The order of the low levels of BLiH⁷⁺ (line, R = 0.8 bohr)

Two electrons move in the continuum around fixed nuclei: Li, B and H lie on a line in that order, with spacing R, where R = 0.8. In atomic units Ĥ = h₁ + h₂ + 1/r₁₂, with h = −∇²/2 − 3/r_Li − 5/r_B − 1/r_H. Energies omit the nuclear repulsion, 5/0.8 + 15/0.8 + 3/1.6 = 26.875. The point group is C∞v, of whose rotations about the z axis only multiples of 45° are used to sort the states. Levels are numbered 1¹Σ⁺, 2¹Σ⁺, … in each sector. How much of their order can be proved?

Bounds are rounded outwards (lower ones down, upper ones up). Gaps come from the printed numbers.

The states of h below −1.95 are counted by the eigenvalues above 1 of its Birman–Schwinger kernel. Expanding that in 1950 Sturmians, with a bound on the rest, shows that eigenvalue number 31 is at most 0.967, so there are only 30: 10×σ + 6×π + 3×δ + φ. Gaussian orbitals |i⟩ approximate those, and 3×σ + 2×π more allow for correlation. Bounds on their residuals prove h ≥ Σ eᵢ|i⟩⟨i| − 1.95(1 − P), where P projects on all 37. These are the main ones used below, with their radius about the centre of charge, their mean inverse distance from each kind of centre (which shows where they sit) and their e:

orbital | √⟨r²⟩ | ⟨1/r_Li⟩ | ⟨1/r_B⟩ | ⟨1/r_H⟩ | e
1σ | 0.382 | 1.34 | 4.93 | 1.21 | −17.583
2σ | 0.731 | 3.22 | 1.58 | 0.75 | −10.681
1π | 0.865 | 1.13 | 1.49 | 0.90 | −7.069
3σ | 1.07 | 0.80 | 1.55 | 1.81 | −6.823
4σ | 1.1 | 1.24 | 1.15 | 0.96 | −5.159
5σ | 1.6 | 1.12 | 0.87 | 0.58 | −4.451
2π | 1.3 | 0.98 | 0.94 | 0.82 | −4.439
1δ | 1.5 | 0.75 | 0.82 | 0.66 | −3.886
3π | 1.9 | 0.64 | 0.78 | 0.61 | −3.587
6σ | 2.1 | 0.50 | 0.79 | 0.80 | −3.383

Without repulsion a configuration has its bare energy, the sum of its e. A state with an electron outside P is only known to lie above −17.583 − 1.95 = −19.533, a ceiling on every bound from these orbitals. Bazley's projection restores part of the repulsion: by Cauchy–Schwarz, 1/r₁₂ is at least the operator that is (Q r₁₂ Q)⁻¹ on a set Q of configurations and 0 elsewhere, so that replacement lowers every level. Here Q holds all 1369 products, and the true Ĥ in the same space gives upper bounds (27 s). Each gap is relative to the level's distance below the one-electron ion at −17.576.

level | leading configuration (uncertified) | its bare energy | lower | upper | gap
1¹Σ⁺ | (1σ)² 98% | −17.583 − 17.583 = −35.166 | −32.528 | −32.235 | 2.0%
1³Σ⁺ | 1σ 2σ over 99% | −17.583 − 10.681 = −28.264 | −27.034 | −26.999 | 0.37%
2¹Σ⁺ | 1σ 2σ 98% | −17.583 − 10.681 = −28.264 | −26.768 | −26.644 | 1.4%
1³Π | 1σ 1π 98% | −17.583 − 7.069 = −24.652 | −23.420 | −23.380 | 0.69%
2³Σ⁺ | 1σ 3σ 99% | −17.583 − 6.823 = −24.406 | −23.285 | −23.251 | 0.60%
1¹Π | 1σ 1π 97% | −17.583 − 7.069 = −24.652 | −23.278 | −23.191 | 1.5%
3¹Σ⁺ | 1σ 3σ 97% | −17.583 − 6.823 = −24.406 | −23.110 | −23.008 | 1.9%
3³Σ⁺ | 1σ 4σ 96% | −17.583 − 5.159 = −22.742 | −21.772 | −21.730 | 1.0%
4¹Σ⁺ | 1σ 4σ 91% | −17.583 − 5.159 = −22.742 | −21.746 | −21.685 | 1.5%
4³Σ⁺ | 1σ 5σ 96% | −17.583 − 4.451 = −22.034 | −21.316 | −21.277 | 1.1%
5¹Σ⁺ | 1σ 5σ 89% | −17.583 − 4.451 = −22.034 | −21.262 | −21.176 | 2.4%
2³Π | 1σ 2π 98% | −17.583 − 4.439 = −22.022 | −21.173 | −21.133 | 1.1%
2¹Π | 1σ 2π 97% | −17.583 − 4.439 = −22.022 | −21.158 | −21.110 | 1.4%
1³Δ | 1σ 1δ 97% | −17.583 − 3.886 = −21.469 | −20.735 | −20.675 | 1.9%
1¹Δ | 1σ 1δ 97% | −17.583 − 3.886 = −21.469 | −20.734 | −20.668 | 2.1%
3³Π | 1σ 3π 96% | −17.583 − 3.587 = −21.170 | −20.499 | −20.468 | 1.1%
3¹Π | 1σ 3π 93% | −17.583 − 3.587 = −21.170 | −20.458 | −20.403 | 1.9%
5³Σ⁺ | 1σ 6σ 96% | −17.583 − 3.383 = −20.966 | −20.346 | −20.318 | 1.0%

The same calculation puts every other level at −20.296 or above, so exactly 5·1 + 4·2 + 5·3 + 4·6 = 52 states lie lower, counting each level's spin and spatial degeneracy. The proved order is 1¹Σ⁺ < 1³Σ⁺ < 2¹Σ⁺ < 1³Π < {2³Σ⁺, 1¹Π} < 3¹Σ⁺ < {3³Σ⁺, 4¹Σ⁺} < 4³Σ⁺ < 5¹Σ⁺ < {2³Π, 2¹Π} < {1³Δ, 1¹Δ} < 3³Π < 3¹Π < 5³Σ⁺, with overlapping enclosures in braces.

Separate Temple–Lehmann bounds with correlated Gaussians narrow 1¹Σ⁺ to [−32.2498036, −32.2497738], 1³Σ⁺ to [−27.001363, −27.001236], 2¹Σ⁺ to [−26.65414, −26.65367] and 1³Π to [−23.385225, −23.384439].

Where one configuration makes up at least half of both a triplet and a singlet of the same symmetry, the best of these enclosures test Hund's rule. The means are those of the pure configuration in each spin:

configuration | levels | ⟨r₁₂⟩ | ⟨1/r₁₂⟩ | singlet − triplet | lower level
1σ 2σ | 1³Σ⁺, 2¹Σ⁺ | 0.891, 0.802 | 1.27, 1.65 | [0.347096, 0.347693] | triplet
1σ 1π | 1³Π, 1¹Π | 0.906, 0.834 | 1.31, 1.56 | [0.106439, 0.194225] | triplet
1σ 3σ | 2³Σ⁺, 3¹Σ⁺ | 0.995, 0.958 | 1.18, 1.47 | [0.141, 0.277] | triplet
1σ 4σ | 3³Σ⁺, 4¹Σ⁺ | 1.13, 1.12 | 1.04, 1.14 | [−0.016, 0.087] | undecided
1σ 5σ | 4³Σ⁺, 5¹Σ⁺ | 1.59, 1.58 | 0.767, 0.864 | [0.015, 0.140] | triplet
1σ 2π | 2³Π, 2¹Π | 1.29, 1.28 | 0.912, 0.946 | [−0.025, 0.063] | undecided
1σ 1δ | 1³Δ, 1¹Δ | 1.43, 1.42 | 0.815, 0.826 | [−0.059, 0.067] | undecided
1σ 3π | 3³Π, 3¹Π | 1.77, 1.76 | 0.718, 0.794 | [0.010, 0.096] | triplet